Order of two Bloch levels at Z in a tetragonal lattice with space group P4₂/mnm

A particle in the infinite continuum has H = −∇² + V, with

V = −C₁ − 0.8 C₂
C₁ = cos x cos z + cos y cos z
C₂ = sin 2x sin y + sin x sin 2y

The coordinates are the phases bᵢ·r of the cell's reciprocal basis, so ∇² = ∂x² + ∂y² + 0.75∂z², with energies in units of ħ²b₁²/2m. Reciprocal vectors G = (h, j, l) have integer entries, and |G|² = h² + j² + 0.75l².

At Bloch vector k = (0, 0, 1/2), sector A is even under (x, y, z) → (y, x, z) and (x, y, −z), and odd under (−y, −x, z). Sector B is even under (y, x, z), and odd under (−y, −x, z) and (x, y, −z). Bound their lowest levels, E_A and E_B, and Δ = E_B − E_A.

Bounds are rounded outwards (lower ones down, upper ones up). Percentages, and bounds on Δ for this V, come from the printed numbers.

Term by term V ≥ −(1×2 + 0.8×2) = −3.6, and subdividing the cell proves V ≥ v = −2.56.

Sector A has symmetrized waves of kinetic energy 1.1875, 2.1875, 2.6875, …, of which 14 are needed.

function | kinetic energy t | mean square
f₁ = sin x cos(z/2) + sin y cos(z/2) | 1.1875 | 1/2
f₂ = sin(x + y) cos(z/2) | 2.1875 | 1/4
f₃ = sin x cos(3z/2) + sin y cos(3z/2) | 2.6875 | 1/2
f₄ = sin(x + y) cos(3z/2) | 3.6875 | 1/4
f₅ = sin 2x cos(z/2) + sin 2y cos(z/2) | 4.1875 | 1/2
f₆ = sin(2x + y) cos(z/2) + sin(x + 2y) cos(z/2) | 5.1875 | 1/2
f₇ = sin(2x − y) cos(z/2) − sin(x − 2y) cos(z/2) | 5.1875 | 1/2
f₈ = sin 2x cos(3z/2) + sin 2y cos(3z/2) | 5.6875 | 1/2
f₉ = sin(2x + y) cos(3z/2) + sin(x + 2y) cos(3z/2) | 6.6875 | 1/2
f₁₀ = sin(2x + 2y) cos(z/2) | 8.1875 | 1/4
f₁₁ = sin 3x cos(z/2) + sin 3y cos(z/2) | 9.1875 | 1/2
f₁₂ = sin(3x + y) cos(z/2) + sin(x + 3y) cos(z/2) | 10.1875 | 1/2
f₁₃ = sin(3x − y) cos(z/2) − sin(x − 3y) cos(z/2) | 10.1875 | 1/2
f₁₄ = sin(3x + 2y) cos(z/2) + sin(2x + 3y) cos(z/2) | 13.1875 | 1/2

C₁f₁ = (1/2) f₂ + (1/2) f₄ + (1/4) f₅ + (1/4) f₈
C₂f₁ = (1/2) f₂ + (1/2) f₅ − (1/2) f₁₀ − (1/4) f₁₂ + (1/4) f₁₃
Vf₁ = −0.9 f₂ − 0.5 f₄ − 0.65 f₅ − 0.25 f₈ + 0.4 f₁₀ + 0.2 f₁₂ − 0.2 f₁₃
C₁f₂ = (1/4) f₁ + (1/4) f₃ + (1/4) f₆ + (1/4) f₉
C₂f₂ = (1/4) f₁ + (1/4) f₇ + (1/4) f₁₁ − (1/4) f₁₄
Vf₂ = −0.45 f₁ − 0.25 f₃ − 0.25 f₆ − 0.2 f₇ − 0.25 f₉ − 0.2 f₁₁ + 0.2 f₁₄

So f₁ has energy θ = 1.1875, and squared couplings (after normalization) w₂ = 0.9²/2 = 0.405, w₄ = 0.5²/2 = 0.125, w₅ = 0.65² = 0.4225, w₈ = 0.25² = 0.0625, w₁₀ = 0.4²/2 = 0.08, w₁₂ = 0.2² = 0.04 and w₁₃ = 0.2² = 0.04. Orthogonal to f₁ and f₂, H ≥ t + v ≥ 2.6875 − 2.56 = 0.1275. So E = 0.04 is a lower bound if the Schur complement of H − E on f₁ and f₂ is nonnegative. Each other function lowers that by at most the product of its couplings over t + v − E, which leaves 1/2 × [[a, b], [b, c]], with
a = 1.1475 − 0.125/1.0875 − 0.4225/1.5875 − 0.0625/3.0875 − 0.08/5.5875 − 0.08/7.5875 ≥ 0.721
c = 1.07375 − 0.0625/0.0875 − 0.1025/2.5875 − 0.0625/4.0875 − 0.04/6.5875 − 0.04/10.5875 ≥ 0.294
b = −0.45
As a > 0 and ac ≥ b², E_A ≥ 0.04. From above, f₁ + u f₂ has energy (1.1875 − 0.9 u + 1.09375 u²)/(1 + 0.5 u²), and u = 0.69 gives E_A ≤ 0.88.

Sector B starts at t = 1.1875, 2.1875, 2.6875, …, of which 15 are needed.

function | t | mean square
g₁ = sin x sin(z/2) + sin y sin(z/2) | 1.1875 | 1/2
g₂ = sin(x + y) sin(z/2) | 2.1875 | 1/4
g₃ = sin x sin(3z/2) + sin y sin(3z/2) | 2.6875 | 1/2
g₄ = sin(x + y) sin(3z/2) | 3.6875 | 1/4
g₅ = sin 2x sin(z/2) + sin 2y sin(z/2) | 4.1875 | 1/2
g₆ = sin(2x + y) sin(z/2) + sin(x + 2y) sin(z/2) | 5.1875 | 1/2
g₇ = sin 2x sin(3z/2) + sin 2y sin(3z/2) | 5.6875 | 1/2
g₈ = sin x sin(5z/2) + sin y sin(5z/2) | 5.6875 | 1/2
g₉ = sin(2x − y) sin(3z/2) − sin(x − 2y) sin(3z/2) | 6.6875 | 1/2
g₁₀ = sin(2x + 2y) sin(z/2) | 8.1875 | 1/4
g₁₁ = sin(2x + y) sin(5z/2) + sin(x + 2y) sin(5z/2) | 9.6875 | 1/2
g₁₂ = sin(3x + y) sin(z/2) + sin(x + 3y) sin(z/2) | 10.1875 | 1/2
g₁₃ = sin(3x − y) sin(z/2) − sin(x − 3y) sin(z/2) | 10.1875 | 1/2
g₁₄ = sin 3x sin(3z/2) + sin 3y sin(3z/2) | 10.6875 | 1/2
g₁₅ = sin(3x + 2y) sin(3z/2) + sin(2x + 3y) sin(3z/2) | 14.6875 | 1/2

C₁g₁ = −(1/2) g₂ + (1/2) g₄ − (1/4) g₅ + (1/4) g₇
C₂g₁ = (1/2) g₂ + (1/2) g₅ − (1/2) g₁₀ − (1/4) g₁₂ + (1/4) g₁₃
Vg₁ = 0.1 g₂ − 0.5 g₄ − 0.15 g₅ − 0.25 g₇ + 0.4 g₁₀ + 0.2 g₁₂ − 0.2 g₁₃
C₁g₄ = (1/4) g₁ + (1/4) g₆ + (1/4) g₈ + (1/4) g₁₁
C₂g₄ = (1/4) g₃ + (1/4) g₉ + (1/4) g₁₄ − (1/4) g₁₅
Vg₄ = −0.25 g₁ − 0.2 g₃ − 0.25 g₆ − 0.25 g₈ − 0.2 g₉ − 0.25 g₁₁ − 0.2 g₁₄ + 0.2 g₁₅

Here θ = 1.1875, and w₂ = 0.1²/2 = 0.005, w₄ = 0.5²/2 = 0.125, w₅ = 0.15² = 0.0225, w₇ = 0.25² = 0.0625, w₁₀ = 0.4²/2 = 0.08, w₁₂ = 0.2² = 0.04 and w₁₃ = 0.2² = 0.04. Keeping g₁ and g₄, with E = −0.38 below 2.1875 − 2.56:
a = 1.5675 − 0.005/0.0075 − 0.0225/2.0075 − 0.0625/3.5075 − 0.08/6.0075 − 0.08/8.0075 ≥ 0.848
c = 2.03375 − 0.04/0.5075 − 0.0625/3.0075 − 0.0625/3.5075 − 0.04/4.5075 − 0.0625/7.5075 − 0.04/8.5075 − 0.04/12.5075 ≥ 1.891
b = −0.25
As a > 0 and ac ≥ b², E_B ≥ −0.38. From above, g₁ + u g₄ has energy (1.1875 − 0.5 u + 1.84375 u²)/(1 + 0.5 u²), and u = 0.2 gives E_B ≤ 1.14.

So far −1.26 ≤ Δ ≤ 1.1, which leaves the order open. Now let P project on a sector's n functions of least kinetic energy, listed above or not. Ritz's upper bound ignores the rest. Schur's lower bound keeps the couplings to them, but lowers V to −2.56 among them. Aronszajn's lowers W = V + 2.56 ≥ 0 to WP(PWP)⁻¹PW, and also bounds the second level, which Temple's inequality needs.

sector | n | Ritz (upper) | Schur | Aronszajn | Temple | (upper − best lower)/splitting | time
A | 1 | 1.19 | −0.64 | −0.47 | no bound | 376% | 5 ms
A | 3 | 0.87 | 0.33 | 0.43 | −1.36 | 99.8% | 4 ms
A | 7 | 0.694 | 0.615 | 0.623 | 0.473 | 16% | 5 ms
A | 18 | 0.657 | 0.641 | 0.642 | 0.580 | 3.4% | 6 ms
A | 42 | 0.64524 | 0.64505 | 0.64505 | 0.64318 | 0.043% | 10 ms
A | 96 | 0.6450757 | 0.6450741 | 0.6450741 | 0.6450465 | 0.00036% | 26 ms
B | 1 | 1.19 | −0.38 | −0.38 | no bound | 356% | 4 ms
B | 3 | 1.19 | 0.72 | 0.78 | −0.32 | 93% | 4 ms
B | 7 | 1.125 | 1.056 | 1.061 | 0.786 | 15% | 5 ms
B | 18 | 1.096 | 1.082 | 1.082 | 0.979 | 3.2% | 6 ms
B | 42 | 1.086176 | 1.086099 | 1.086101 | 1.084569 | 0.017% | 10 ms
B | 96 | 1.08610960 | 1.08610933 | 1.08610933 | 1.08609943 | 6.1×10⁻⁵% | 24 ms

Hence 0.44103363 ≤ Δ ≤ 0.44103550, and A is lower. Among all the levels at this k (uncertified), E_A is shared by bands 3 and 4 and E_B is shared by bands 7 and 8.

First-order perturbation theory gives Δ = 0, missing the splitting. Second order gives 1.1875 − 0.405/1 − 0.125/2.5 − 0.4225/3 − 0.0625/4.5 − 0.08/7 − 0.08/9 ≈ 0.5575 for A, which is provably too low, by about 20% of |Δ|. For B it gives 1.1875 − 0.005/1 − 0.125/2.5 − 0.0225/3 − 0.0625/4.5 − 0.08/7 − 0.08/9 ≈ 1.0908, which is provably too high, by about 1.1% of |Δ|.

By Hellmann–Feynman, ⟨C⟩ is a level's slope in that term's amplitude. Every term has mean 0 in f₁ and g₁. The means in the converged states are uncertified.

term | mean in state A | in state B
C₁ | 0.55 | 0.16
C₂ | 0.52 | 0.07

Removing any one term leaves a proved |Δ| ≤ 0.000001.